Building the Kantorovich potential of three electrons on 10 sites of a kagome lattice

A finite lattice model has three electrons, at most one per site. Along two unit vectors at 60°, the sites are A (5,0), B (4,1), C (4,2), D (2,3), E (4,3), F (0,4), G (1,4), H (2,4), J (3,4), K (2,5):

        A
       B
        C
     D   E
  F G H J
       K

The Coulomb pair energy 36/r is rounded to w = 36, 21, 18, 14, 12, 10, 10, 9, 8, 8 at squared distances r² = 1, 3, 4, 7, 9, 12, 13, 16, 19, 21. The mean occupations are ρ = A 0.3, B 0.3, C 0.2, D 0.4, E 0.1, F 0.7, G 0.4, H 0.3, J 0.1, K 0.2. A plan is a mixture of configurations (lists of occupied sites) with these means, and V is the least mean repulsion of any plan. No quantum state with these occupations has less.

The pair energies are
   B  C  D  E  F  G  H  J  K
A 36 21 12 14  8  9 10 10  8
B    36 18 18 10 12 14 14 10
C       21 36 10 14 18 21 14
D          18 21 36 36 21 18
E             10 14 21 36 18
F                36 18 12 14
G                   36 18 21
H                      36 36
J                         36

Given any potential u on the sites, call a configuration's repulsion minus its sum of u its net energy. If c is the lowest of the 120 net energies, averaging gives V ≥ c + Σ u_i ρ_i. Start from the Fermi–Amaldi potential, 2/3 of Σ_{j≠i} w_ij ρ_j, rounded: u = A 24, B 31, C 35, D 40, E 33, F 27, G 45, H 43, J 38, K 33. The lowest are AGJ, BGJ, with c = 37 − 24 − 45 − 38 = −70, so V ≥ −70 + 103 = 33.

If every lowest configuration has at most k electrons in a set S, but ρ(S) > k, raising u on S by δ gains δ(ρ(S) − k), until a fuller configuration ties. Each step scans many sets for an S with a large gain. It lists the configurations that are lowest, then one that ties with them soonest and its present net energy. A site written twice counts double, and is raised by 2δ.
1. S = DFG has ρ = 1.5 but gets 1 from AGJ, BGJ. ADG has 2 there, at 57 − 24 − 40 − 45 = −52, so δ = 18. Now u = (24, 31, 35, 58, 33, 45, 63, 43, 38, 33), c = −88, V ≥ 42.
2. S = H has ρ = 0.3 but gets none from ADG, AGJ, BGJ. BFH has 1 there, at 42 − 31 − 45 − 43 = −77, so δ = 11. Now u = (24, 31, 35, 58, 33, 45, 63, 54, 38, 33), c = −88, V ≥ 45.3.
3. S = FGK has ρ = 1.3 but gets 1 from ADG, AGJ, BFH, BGJ, CFH. BGK has 2 there, at 43 − 31 − 63 − 33 = −84, so δ = 4. Now u = (24, 31, 35, 58, 33, 49, 67, 54, 38, 37), c = −92, V ≥ 46.5.
4. S = AEFK has ρ = 1.3 but gets at most 1 from ADG, AGJ, BFH, BGJ, BGK, CFH. AFH has 2 there, at 36 − 24 − 49 − 54 = −91, so δ = 1. Now u = (25, 31, 35, 58, 34, 50, 67, 54, 38, 38), c = −93, V ≥ 46.8.
5. S = FG has ρ = 1.1 but gets 1 from ADG, AFH, AGJ, BFH, BGK, CFH, DEF, DFK. CFG has 2 there, at 60 − 35 − 50 − 67 = −92, so δ = 1. Now u = (25, 31, 35, 58, 34, 51, 68, 54, 38, 38), c = −94, V ≥ 46.9.
6. S = AABBCCDEFJK has ρ = 3.1 but gets 3 from ADG, AFH, AGJ, BFH, BGK, CFG, CFH, DEF, DFK. ADF has 4 there, at 41 − 25 − 58 − 51 = −93, so δ = 1. Now u = (27, 33, 37, 59, 35, 52, 68, 54, 39, 39), c = −97, V ≥ 47.

The lowest configurations can now be mixed into ρ, and such a plan attains the bound:
probability | configuration | repulsion | sum of u
0.2 | BFH | 10 + 14 + 18 = 42 | 139
0.1 | ADF | 12 + 8 + 21 = 41 | 138
0.1 | ADG | 12 + 9 + 36 = 57 | 154
0.1 | AGJ | 9 + 10 + 18 = 37 | 134
0.1 | BGK | 12 + 10 + 21 = 43 | 140
0.1 | CFG | 10 + 14 + 36 = 60 | 157
0.1 | CFH | 10 + 18 + 18 = 46 | 143
0.1 | DEF | 18 + 21 + 10 = 49 | 146
0.1 | DFK | 21 + 18 + 14 = 53 | 150
Hence V = 0.2·42 + 0.1·41 + 0.1·57 + 0.1·37 + 0.1·43 + 0.1·60 + 0.1·46 + 0.1·49 + 0.1·53 = 47, which is 30.37 below the mean field, Σ_{i<j} w_ij ρ_i ρ_j = 77.37. Relative to that 30.37, the gap was 46% initially, 16% after step 1, 1.6% after step 3 and 0.33% after step 5.